Five neutrons in the 1g9/2 shell with an attraction in J = 6 pairs alone: bounds on the ground state

Five neutrons occupy one j = 9/2 orbit, a finite basis of 10 states. In MeV,
H = −n₆,
where n_J counts the pairs of angular momentum J = 0, 2, …, 8. The lowest level thus has as many J = 6 pairs as its quantum numbers permit. Bound E, the lowest of the 20 levels with any total spin I.

After allowing for any numerical error, bounds are rounded outwards (lower ones down, upper ones up), and the certificate's collected terms down. Gaps and percentages come from the printed numbers.

⟨H⟩ depends only on the mean n_J ≥ 0, so minimizing it under any conditions that every state obeys bounds E from below. There are 5·4/2 = 10 pairs, so E ≥ 10·(−1) = −10. That minimum has n₆ = 10.

The square of the rank-k multipole operator (k = 1, …, 9) can't be negative. Recoupled into pairs, it is G_k = 5 + 2 Σ R_k(J) n_J ≥ 0, with R_k(J) = −10{9/2 9/2 J; 9/2 9/2 k} (a 6j symbol). With v particles unpaired (the seniority), the quasi-spin Casimir gives n₀ = (5 − v)(7 − v)/20. The levels divide into 1 with v = 1, 9 with v = 3 and 10 with v = 5, so n₀ ≤ 6/5.

Of these 10 inequalities the minimum violates three. Each step imposes the violated one that raises the bound most. Only the closest runners-up are named, and bounds come from the unrounded minima.
1. G₂ = 5 + (66 n₀ + 43 n₂ + n₄ − 32 n₆ − 12 n₈)/33 is −4.70 there. Imposing G₂ ≥ 0 gives E ≥ −8.42, at n₀ = 155/98 and n₆ = 825/98. In its place, G₆ (which was −3.5) would give −8.77 and G₇ (which was −0.76) would give −9.51.
2. G₁ = 5 − (198 n₀ + 174 n₂ + 118 n₄ + 30 n₆ − 90 n₈)/99 is −5/7 there. Imposing G₁ ≥ 0 gives E ≥ −8.06, at n₀ = 125/84, n₆ = 451/56 and n₈ = 11/24. In its place, G₇ (which was −3.0) would give −8.16, n₀ ≤ 6/5 would give −8.31 and G₅ (which was −0.20) would give −8.40.
3. G₇ = 5 − (43758 n₀ − 21216 n₂ + 11288 n₄ + 12597 n₆ + 927 n₈)/21879 is −2.63 there. Imposing G₇ ≥ 0 gives E ≥ −7.75, at n₀ ≈ 0.727, n₂ ≈ 0.969, n₆ ≈ 7.75 and n₈ ≈ 0.555. In its place, n₀ ≤ 6/5 would give −7.94.
4. G₆ = 5 + (858 n₀ − 416 n₂ + 328 n₄ − 365 n₆ − 75 n₈)/429 is −1.18 there. Imposing G₆ ≥ 0 gives E ≥ −7.07, at n₀ ≈ 0.56628, n₂ ≈ 0.72793, n₄ ≈ 0.92482, n₆ ≈ 7.0614 and n₈ ≈ 0.71952.
Now all 10 hold. For a certificate, subtract the conditions with rounded multipliers, collect terms, and give all 10 pairs the lowest coefficient:
H ≥ H − 0.1547 G₂ − 0.1534 G₁ − 0.6089 G₇ − 0.5851 G₆
≥ −7.5105 + 0.0450 n₀ + 0.0449 n₂ + 0.0449 n₄ + 0.0448 n₆ + 0.0448 n₈
≥ −7.5105 + 10·0.0448 ≥ −7.07.
Leaving out one group at a time, the linear program falls to −9.51 without the even-rank G_k and to −8.26 without the odd-rank G_k, and can spare seniority.

Trial states in this sector bound E from above. The one of seniority 1, with n_J ≈ 1.20, 1.00, 1.80, 2.60, 3.40, gives E ≤ −2.59. The best vector in 20 determinants (7 ms), with n_J ≈ 0.40, 1.14, 1.66, 5.16, 1.64, gives E ≤ −5.16. The best vector's excess of 1.91 MeV over −7.07 comes from the certificate's terms (multiplier times value in the unrounded state), led by 0.6089·1.40 for G₇ (45%), 0.5851·1.29 for G₆ (40%) and 0.1547·1.73 for G₂ (14%).

For O of the form a†a†a† (T1) or a†a†a (T2), the three-body terms of O†O + OO† ≥ 0 cancel, which leaves 22 matrix conditions on the n_J, of size ≤ 5. Step 4 violates 14, above all T2 at rank 7/2. That one implies 147 n₀ + 231 n₂ + 95 n₄ − 81 n₆ + 10 n₈ ≥ 0, where step 4 has −226, and this cut alone gives −6.11. With all 22, a minimum (uncertified) has n_J ≈ 0.53, 1.08, 1.43, 5.43, 1.53.
conditions | E ≥ | gap | time
sum rules | −10.00 | 213% | <1 ms
linear program | −7.07 | 84% | <1 ms
+ T1 | −5.72 | 25% | 20 ms
+ T2 | −5.43 | 12% | 40 ms
Gaps to the upper bound are shares of the 2.27 MeV of binding below −2.89, the mean energy of all states. So −5.43 ≤ E ≤ −5.16 MeV, with the lower bound from the T2 row, whose own certificate isn't printed.

For neighbouring particle numbers, the two lower bounds and the upper one are:
neutrons | levels | linear program | + T1, T2 | E ≤
3 | 10 | −3.00 | −2.65 | −2.10
4 | 18 | −5.36 | −4.23 | −4.21
5 | 20 | −7.07 | −5.43 | −5.16
6 | 18 | −7.96 | −6.83 | −6.81
7 | 10 | −8.20 | −7.85 | −7.30
The second difference E(4) + E(6) − 2E(5) is therefore between −0.74 and −0.16 MeV. So E(5) lies above the mean of its neighbours.